Exact dimer ground states of a spin-(3/2, 3/2, ½) chain with one dimer and a lone spin per cell

Each cell n ∈ ℤ has spins aₙ, bₙ and cₙ of lengths 3/2, 3/2 and ½ (ħ = 1), in that order. With Tₙ = aₙ + bₙ,

H = D + λV, D = Σₙ 0.5 Tₙ², V = Σₙ [cₙ·Tₙ₊₁ + cₙ·Tₙ + aₙ₊₁·Tₙ].

Singlets on these dimers have energy 0. Bracket the range −λ₋ ≤ λ ≤ λ₊ in which no state is lower.

Bounds are rounded outwards (lower ones down, upper ones up). Percentages come from the printed bounds.

If C is a spin, or a sum of spins, outside a dimer of total spin T, and has length at most ℓ, then −r T²/2 ≤ C·T ≤ ℓ T²/2, with r = 1 for ℓ = ½ and ℓ + 1 otherwise, the triplet being the worst case. H ≥ 0 as long as each dimer's term in D pays for its terms in λV.

For λ > 0, the terms of V, grouped by dimer, obey (cₙ₋₁ + cₙ + aₙ₊₁)·Tₙ ≥ −(7/2) Tₙ²/2, so λ₊ ≥ 2/7.

Any state with ⟨λV⟩ < 0 wins once |λ| > ⟨D⟩/|⟨V⟩|. Trial states that gained little or nothing are left out. As a product state that repeats every two cells, couple a₁ + c₁ (spin 2) with b₁ to total spin ½, pointing up, so that ⟨a₁·b₁⟩ = −27/8, ⟨b₁·c₁⟩ = −9/8, ⟨aᶻ₁⟩ = 3/4, ⟨cᶻ₁⟩ = 1/4 and ⟨bᶻ₁⟩ = −1/2; likewise a₂ + c₂ with b₂, pointing down. Per cell this has ⟨D⟩ = 3/8 and ⟨V⟩ = −5/8, so λ₊ ≤ 3/5. The best state of a finite run, with singlets and unpolarized lone spins elsewhere, gives λ₊ ≤ 1/2 on c₁…c₂ (total spin 0), 0.4902 on a₁…b₂ (½), 0.3626 on c₁…b₃ (0) and 0.3587 on c₁…c₃ (½). Matrix-product states of bond dimension χ give λ₊ ≤ 0.4632/1.3144 ≤ 0.3525 (χ = 8), 0.4434/1.2878 ≤ 0.3444 (χ = 16) and 0.4407/1.2830 ≤ 0.3435 (χ = 32). Sharing each term among its copies in a cluster, equally or optimally, gives these lower bounds on λ₊:

best cluster tried of each length | equal shares | optimized | short of 0.3435 by | time
c₁…a₃ | 0.285 | 0.285 | 17% | 0.03 s
b₁…a₃ | 0.285 | 0.285 | 17% | 0.07 s
a₁…a₃ | 0.232 | 0.321 | 6.6% | 0.8 s
c₁…a₄ | 0.285 | 0.322 | 6.3% | 4 s

So 0.322 ≤ λ₊ ≤ 0.3435. The lower bound comes from the row c₁…a₄, and the upper from the state with χ = 32, by separate certificates that are not printed.

For λ < 0, the terms of −V, grouped by dimer, obey −(cₙ₋₁ + cₙ + aₙ₊₁)·Tₙ ≥ −(5/2) Tₙ²/2, so λ₋ ≥ 2/5.

As a product state that repeats every cell, point a₁, b₁, c₁ up. Per cell this has ⟨D⟩ = 6 and ⟨V⟩ = 15/2, so λ₋ ≤ 4/5. Finite runs give λ₋ ≤ 0.7016 on a₁…b₂ (total spin 3/2), 0.5545 on c₁…b₃ (2) and 0.5331 on c₁…c₃ (5/2). Matrix-product states give λ₋ ≤ 1.2971/2.4729 ≤ 0.5246 (χ = 4), 0.7565/1.5657 ≤ 0.4832 (χ = 8), 0.6901/1.4440 ≤ 0.478 (χ = 16) and 0.6824/1.4298 ≤ 0.4773 (χ = 32). Clusters give these lower bounds on λ₋:

best cluster tried of each length | equal shares | optimized | short of 0.4773 by | time
a₁…b₂ | 0.350 | 0.445 | 6.8% | 0.07 s
a₁…c₂ | 0.380 | 0.445 | 6.8% | 0.1 s
a₁…a₃ | 0.333 | 0.447 | 6.3% | 0.8 s
c₁…a₄ | 0.3999 | 0.447 | 6.3% | 4 s

So 0.447 ≤ λ₋ ≤ 0.4773. The lower bound comes from the row a₁…a₃, and the upper from the state with χ = 32, by separate certificates that are not printed.